Free energy of the Ising model with couplings of both signs on the bilayer Lieb lattice with two types of bond

The infinite bilayer Lieb lattice has sites A to F in each cell (x,y). With a bare letter meaning cell 0, the bonds of type 1 are the translates of A–B, A–C, A–C(−1,0), A–E, A–E(0,−1), B–D, B–D(−1,0), B–F and B–F(0,−1); those of type 2 are the translates of C–D and E–F. Each site has a spin + or −, and δᵢⱼ is 1 for equal spins and 0 otherwise. The Boltzmann weight has a factor 3^δᵢⱼ for each bond of type 1 and (1/10)^δᵢⱼ for each bond of type 2. Up to a shift of the energy's zero, that is H = −ΣJσᵢσⱼ with βJ₁ = 0.549 and βJ₂ = −1.151. Z sums these weights on a box of N sites with free boundaries. Bound p = lim (ln Z)/N, which is −βf per site.

Bounds are rounded outwards (lower ones down, upper ones up). Gaps and percentages come from the printed numbers.

Give the states +, − independent probabilities (25/26, 1/26) on A; (1/26, 25/26) on B; (65/66, 1/66) on C and E; (1/66, 65/66) on D and F. By Gibbs–Bogoliubov, p is at least any state's entropy plus its mean log weight, here 0.10669 + 1.27573 ln 3 + 0.00995 ln(1/10), so p ≥ 1.4853.

Order the sites by y, then x, then letter, and write the weight as a product of one factor W per site, which depends on that site and on a few earlier ones, its shield. Summing over the last site turns its W into a number R(shield), and so on backwards, so each site multiplies Z by between min R and max R. Moving a positive factor from some sites in one W to their translates in another leaves p unchanged, and can make R more even. Each site is numbered 0, and its shield 1, 2, … is the first k of its list, but always includes those before the semicolon, with which it interacts.
A: C(−1,0), E(0,−1); D(−1,0), F(0,−1), E(1,−1), F(1,−1), E(−1,0), E(2,−1), F(−1,0), F(2,−1)
B: A, D(−1,0), F(0,−1); F(1,−1), E(1,−1), F(−1,0), F(2,−1), E(−1,0), E(2,−1), F(−2,0)
C: A; E(1,−1), B, F(1,−1), E(2,−1), F(2,−1), E(3,−1), F(3,−1), E(−1,0), E(4,−1)
D: C, B; F(1,−1), E(1,−1), F(2,−1), E(2,−1), F(3,−1), E(3,−1), A, F(−1,0)
E: A; B, E(−1,0), F(−1,0), E(−2,0), C, E(1,−1), F(−2,0), D, F(1,−1)
F: E, B; F(−1,0), E(−1,0), F(−2,0), D, F(1,−1), E(−2,0), C, E(1,−1)
Shield states are listed up to reversing all spins.

With nothing moved, only the sites that interact with site 0 matter.
A: W = 3^(δ₀₁ + δ₀₂), so R(++) = 9 + 1 = 10, R(+−) = 2×3 = 6.
B: W = 3^(δ₀₁ + δ₀₂ + δ₀₃), so R(+++) = 27 + 1 = 28, R(++−) = R(+−+) = R(+−−) = 9 + 3 = 12.
C: W = 3^δ₀₁, and R = 3 + 1 = 4 always.
D: W = 3^δ₀₂ · (1/10)^δ₀₁, so R(++) = 3/10 + 1 = 13/10, R(+−) = 1/10 + 3 = 31/10.
E: W = 3^δ₀₁, and R = 3 + 1 = 4 always.
F: W = 3^δ₀₂ · (1/10)^δ₀₁, so R(++) = 3/10 + 1 = 13/10, R(+−) = 1/10 + 3 = 31/10.
Hence 6 × 12 × 4 × 13/10 × 4 × 13/10 ≤ e^(6p) ≤ 10 × 28 × 4 × 31/10 × 4 × 31/10, and 1.262 ≤ p ≤ 1.779.

At k = 2, move factors from 1,2 of A to 0,2 of C; 1,2 of E to 1,0 of B and 1,2 of F to 0,2 of E.
A: W = 3^(δ₀₁ + δ₀₂) · (2/3)^δ₁₂, so R(++) = 6 + 2/3 = 20/3, R(+−) = 2×3 = 6.
B: W = 3^(δ₀₁ + δ₀₂ + δ₀₃) · (2/3)^δ₀₁, so R(+++) = 18 + 1 = 19, R(++−) = R(+−+) = 6 + 3 = 9, R(+−−) = 2 + 9 = 11.
C: W = 3^δ₀₁ · (3/2)^δ₀₂, so R(++) = 9/2 + 1 = 11/2, R(+−) = 3 + 3/2 = 9/2.
D: W = 3^δ₀₂ · (1/10)^δ₀₁, so R(++) = 3/10 + 1 = 13/10, R(+−) = 1/10 + 3 = 31/10.
E: W = 3^δ₀₁ · (3/2)^δ₁₂ · (2/5)^δ₀₂, so R(++) = 9/5 + 3/2 = 33/10, R(+−) = 3 + 2/5 = 17/5.
F: W = 3^δ₀₂ · (1/10)^δ₀₁ · (5/2)^δ₁₂, so R(++) = 3/4 + 5/2 = 13/4, R(+−) = 1/10 + 3 = 31/10.
Hence 6 × 9 × 9/2 × 13/10 × 33/10 × 31/10 ≤ e^(6p) ≤ 20/3 × 19 × 11/2 × 31/10 × 17/5 × 13/4, and 1.346 ≤ p ≤ 1.681.

At k = 3, move factors from 1,2 of A to 0,2 of C; 1,3 of C to 1,0 of B; 1,2 of D to 0,3 of C; 1,2 of E to 1,0 of B and 1,2 of F to 0,2 of E.
A: W = 3^(δ₀₁ + δ₀₂) · (3/5)^δ₁₂, and R = 27/5 + 3/5 = 6 always.
B: W = 3^(δ₀₁ + δ₀₂ + δ₀₃) · (4/7)^δ₀₁ · (2/3)^δ₀₁, so R(+++) = 72/7 + 1 = 79/7, R(++−) = R(+−+) = 24/7 + 3 = 45/7, R(+−−) = 8/7 + 9 = 71/7.
C: W = 3^δ₀₁ · (5/3)^δ₀₂ · (7/4)^δ₁₃ · (3/7)^δ₀₃, so R(+++) = 15/4 + 7/4 = 11/2, R(++−) = 5 + 3/7 = 38/7, R(+−+) = 9/4 + 35/12 = 31/6, R(+−−) = 3 + 5/7 = 26/7.
D: W = 3^δ₀₂ · (1/10)^δ₀₁ · (7/3)^δ₁₂, so R(+++) = R(++−) = 7/10 + 7/3 = 91/30, R(+−+) = R(+−−) = 1/10 + 3 = 31/10.
E: W = 3^δ₀₁ · (3/2)^δ₁₂ · (3/7)^δ₀₂, and R = 27/14 + 3/2 = 24/7 always.
F: W = 3^δ₀₂ · (1/10)^δ₀₁ · (7/3)^δ₁₂, so R(+++) = R(++−) = 7/10 + 7/3 = 91/30, R(+−+) = R(+−−) = 1/10 + 3 = 31/10.
Hence 6 × 45/7 × 26/7 × 91/30 × 24/7 × 91/30 ≤ e^(6p) ≤ 6 × 79/7 × 11/2 × 31/10 × 24/7 × 31/10, and 1.402 ≤ p ≤ 1.570.

Next, arbitrary moved factors are optimized for each side separately, the lower one by a local search, which tries breaking the symmetry only up to k = 8. The upper bound is then the Markov entropy decomposition, which replaces the entropy per site by that of a site given its shield. Gaps are relative to Δ = p − 1.1333, the gain over uniformly random states, which is 0.377 at the midpoint of the best bounds.
k | shield states | p ≥ | p ≤ | gap/Δ | time
1 | 12 | 1.496 | 1.779 | 75% | 0.2 s
2 | 14 | 1.499 | 1.669 | 45% | 0.2 s
3 | 24 | 1.502 | 1.547 | 12% | 0.3 s
4 | 48 | 1.505 | 1.537 | 8.5% | 0.4 s
6 | 192 | 1.505 | 1.525 | 5.3% | 0.8 s
8 | 768 | 1.505 | 1.519 | 3.7% | 3 s
10 | 3,072 | 1.505 | 1.516 | 2.9% | 11 s

The Bethe approximation, 1.5336, lies 4.7% of Δ above the best upper bound. At k = 6, the upper bound is 1.779 with nothing moved, no better with one-site factors and 1.525 with pairs, as with all factors.

The local distribution that attains the k = 10 upper bound has, uncertified, ⟨δᵢⱼ⟩ = 0.767 on type 1 and ⟨δᵢⱼ⟩ = 0.065 on type 2, against 0.850 and 0.030 in the product state. With the weight (1/10)^(δᵢⱼ) changed to w^(δᵢⱼ), the bounds on p are these.
w | product state ≥ | k = 6 ≥ | k = 6 ≤
1/20 | 1.480 | 1.494 | 1.514
1/15 | 1.482 | 1.497 | 1.518
1/10 | 1.485 | 1.505 | 1.525
1/8 | 1.487 | 1.511 | 1.530
1/6 | 1.491 | 1.519 | 1.540
1/4 | 1.498 | 1.538 | 1.560